Error bounds on the dipole moment μ_z of HNF⁻

HNF⁻ lies in the yz plane, with z pointing from N to F and H on the +y side. It has N–H = 1.05 Å, N–F = 1.56 Å and ∠HNF = 95°. Ĥ is the Coulomb Hamiltonian of 14 electrons (4 more are frozen) in 9 orbitals: 3a′² 4a′² 5a′² 1a″² 6a′² 7a′² 2a″² of Hartree–Fock (RHF) in aug-cc-pVDZ, and the 2 virtual combinations closest to the STO-3G space. Its rounded integrals define a finite-basis problem, not the continuum one. Energies are in mEh, with totals counted from E(RHF) = −154.357 Eh. The Fock levels are 3a′ −1254 (92% on F), 4a′ −746 (68% on N), 5a′ −368 (70% on F), 1a″ −347 (92% on F), 6a′ −316 (77% on F), 7a′ −199 (65% on N), 2a″ −93 (91% on N), 8a′ 589 (75% on N) and 9a′ 847 (55% on H). Percentages are uncertified weights of orbitals on atoms and, below, of vectors in excitations i → a of the RHF determinant (only the largest are listed).

ψ is the lowest of 302 ¹A′ states (in Cs), and A is the dipole moment μ_z, Σqz over all charges q, about the centre of nuclear charge (in D). Operators are projected on these states. Atomic orbitals are the valence STO-3G functions, projected on the active orbitals and Löwdin-orthogonalized. Enclose ⟨A⟩ in ψ from the means E, a and standard deviations σ, Δ of Ĥ, A in trial states φ: the normalized Møller–Plesset wavefunctions through a given order. A sharp floor under the second level may be used. Bounds are rounded outwards. Widths are taken from the printed bounds; other table entries, intermediate steps and diagnostics use unrounded values.

As an exception, ratios quoted in the text come from the printed numbers. Bounds on sin θ are rounded up, and the worst-case cos θ down.

The one-electron matrix of A has the rounded eigenvalues −5.11, −3.56, −3.55, −2.18, 2.23, 3.97, 4.15, 4.47, 5.85, and the frozen electrons add 0.78. Filling the unrounded ones from either end with 7 pairs gives A₋ = −7.4 ≤ A ≤ A₊ = 30.7. Shell by shell, RHF gives 0.777 (frozen electrons) − 2×3.093 (3a′) + 2×3.061 (4a′) − 2×1.553 (5a′) − 2×3.020 (1a″) − 2×1.736 (6a′) + 2×2.784 (7a′) + 2×3.603 (2a″) ≈ 0.87. The determinant's Δ² = 2×2.56² (6a′ → 8a′) + 2×1.34² (7a′ → 8a′) + 2×0.973² (5a′ → 8a′) + 2×0.472² (4a′ → 8a′) + 2×0.332² (6a′ → 9a′) + … ≈ 4.40², and its σ² = 294² is 16% 6a′² → 8a′², 8.6% 4a′² → 9a′² and 8.1% 4a′² → 8a′². The second ¹A′ level (84% 7a′ → 8a′), rounded down, is β = 271. A verified Cholesky factorization of Ĥ − β plus a rank-one term proves that only ψ lies below it (this step needs the whole matrix, and is not timed below).

Write ψ = φ cos θ + χ sin θ, with χ ⊥ φ. Any admixture of levels above β adds to the spread of φ's energy, so (Temple, Eckart) tan θ ≤ σ/(β − E), which for order 1 is 97.64/(271 + 48.1): at worst, sin θ = 0.2926 and cos θ = 0.9562. If B ⪰ 0 has mean b in φ, Cauchy–Schwarz gives ⟨B⟩ ≥ ⟨ψ|B|φ⟩²/b ≥ (b cos θ − Δ sin θ)²/b for a positive bracket (Weinhold). Here a = 0.92 and Δ = 4.095. For B = A + 7.4 the bracket is 8.32×0.9562 − 4.095×0.2926 = 6.76, so ⟨A⟩ ≥ −7.4 + 6.76²/8.32 ≈ −2.0. For B = 30.7 − A the bracket is 29.78×0.9562 − 4.095×0.2926 = 27.28, so ⟨A⟩ ≤ 30.7 − 27.28²/29.78 ≈ 5.8.

The same steps for each trial state, with the milliseconds taken to find it, give:
φ | dimension | ms | E | σ | a | Δ | sin θ ≤ | lower | upper
RHF | 1 | <0.1 | 0.0 | 294 | 0.87 | 4.40 | 0.736 | −6.8 | 21.1
order 1 | 76 | 0.2 | −48.1 | 97.6 | 0.92 | 4.09 | 0.293 | −2.0 | 5.8
order 2 | 302 | 0.2 | −54.2 | 39.8 | 1.14 | 4.08 | 0.122 | 0.0 | 2.6
order 3 | 302 | 0.3 | −55.3 | 17.8 | 1.24 | 4.07 | 0.0544 | 0.77 | 1.77
order 4 | 302 | 0.3 | −55.5 | 8.13 | 1.28 | 4.06 | 0.0249 | 1.07 | 1.51
order 6 | 302 | 0.4 | −55.5 | 1.82 | 1.308 | 4.06 | 0.00558 | 1.262 | 1.354
order 8 | 302 | 0.6 | −55.5 | 0.480 | 1.311 | 4.06 | 0.00147 | 1.299 | 1.324

The RHF value, 0.86801, is first excluded by order 4, and order 8 proves that correlation in this space raises ⟨A⟩ by 0.430 to 0.456 D. ⟨A⟩ is positive, as order 3 is the first to prove. The width at order 8 is 5.6% of 0.443, the distance from RHF's 0.868 to the uncertified true 1.311.

Diagonalization (uncertified) gives E₀ = −55.55 and ⟨A⟩ = 1.3109, and locates the slack. For some of the trial states, the table compares the bound on sin θ that an exact E₀ would allow with the true value, and then shows what the error χ is made of and how much it changes ⟨A⟩:
φ | E − E₀ | Eckart's √((E − E₀)/(β − E₀)) | true sin θ | χ | cosine of χ and (A − a)φ | linear term, sin 2θ ⟨χ, Aφ⟩ | ⟨A⟩ − a
order 1 | 7.4 | 0.16 | 0.087 | 55% doubles | 0.54 | 0.39 | 0.39
order 2 | 1.4 | 0.065 | 0.039 | 50% doubles | 0.53 | 0.17 | 0.17
order 3 | 0.27 | 0.029 | 0.018 | 48% doubles | 0.51 | 0.074 | 0.074
order 4 | 0.058 | 0.014 | 0.0084 | 51% doubles | 0.43 | 0.030 | 0.030
order 6 | 0.0031 | 0.0031 | 0.0020 | 61% doubles | 0.19 | 0.0032 | 0.0032

At order 2, the bound on sin θ is 3.1 times the truth: it allows for an error only 327 above E₀, while the root-mean-square excitation is 1020.

With order 8's sin θ ≤ 0.00147, other observables are bounded too:
observable | range | RHF | a | Δ | lower | upper
N–F π bond order, ½(u†v + v†u) summed over spin, for their atomic p_x orbitals u and v | [−1, 1] | 0 | 0.00055 | 0.0337 | 0.00044 | 0.00066
valence population of H, the number of electrons in its atomic orbital | [0, 2] | 0.91 | 0.9320 | 0.631 | 0.9301 | 0.9339

Varying N–F, with new orbitals, order 8 gives:
N–F | β − E | σ | sin θ ≤ | range | a | Δ | lower | upper
1.40 Å | 420 | 0.254 | 0.000606 | [−6.8, 28.3] | 2.1041 | 3.74 | 2.0995 | 2.1087
1.56 Å | 327 | 0.480 | 0.00147 | [−7.4, 30.7] | 1.311 | 4.06 | 1.299 | 1.324
1.80 Å | 252 | 1.24 | 0.00491 | [−8.1, 34.5] | −0.047 | 4.42 | −0.091 | −0.003
2.10 Å | 168 | 3.81 | 0.0228 | [−8.8, 39.5] | −2.04 | 4.40 | −2.25 | −1.82
2.50 Å | 103 | 9.30 | 0.0902 | [−9.6, 46.3] | −4.3 | 3.65 | −5.0 | −3.2

So ⟨A⟩ falls at each step from 1.40 Å to 2.50 Å, and it has opposite signs at 1.56 Å and 1.80 Å.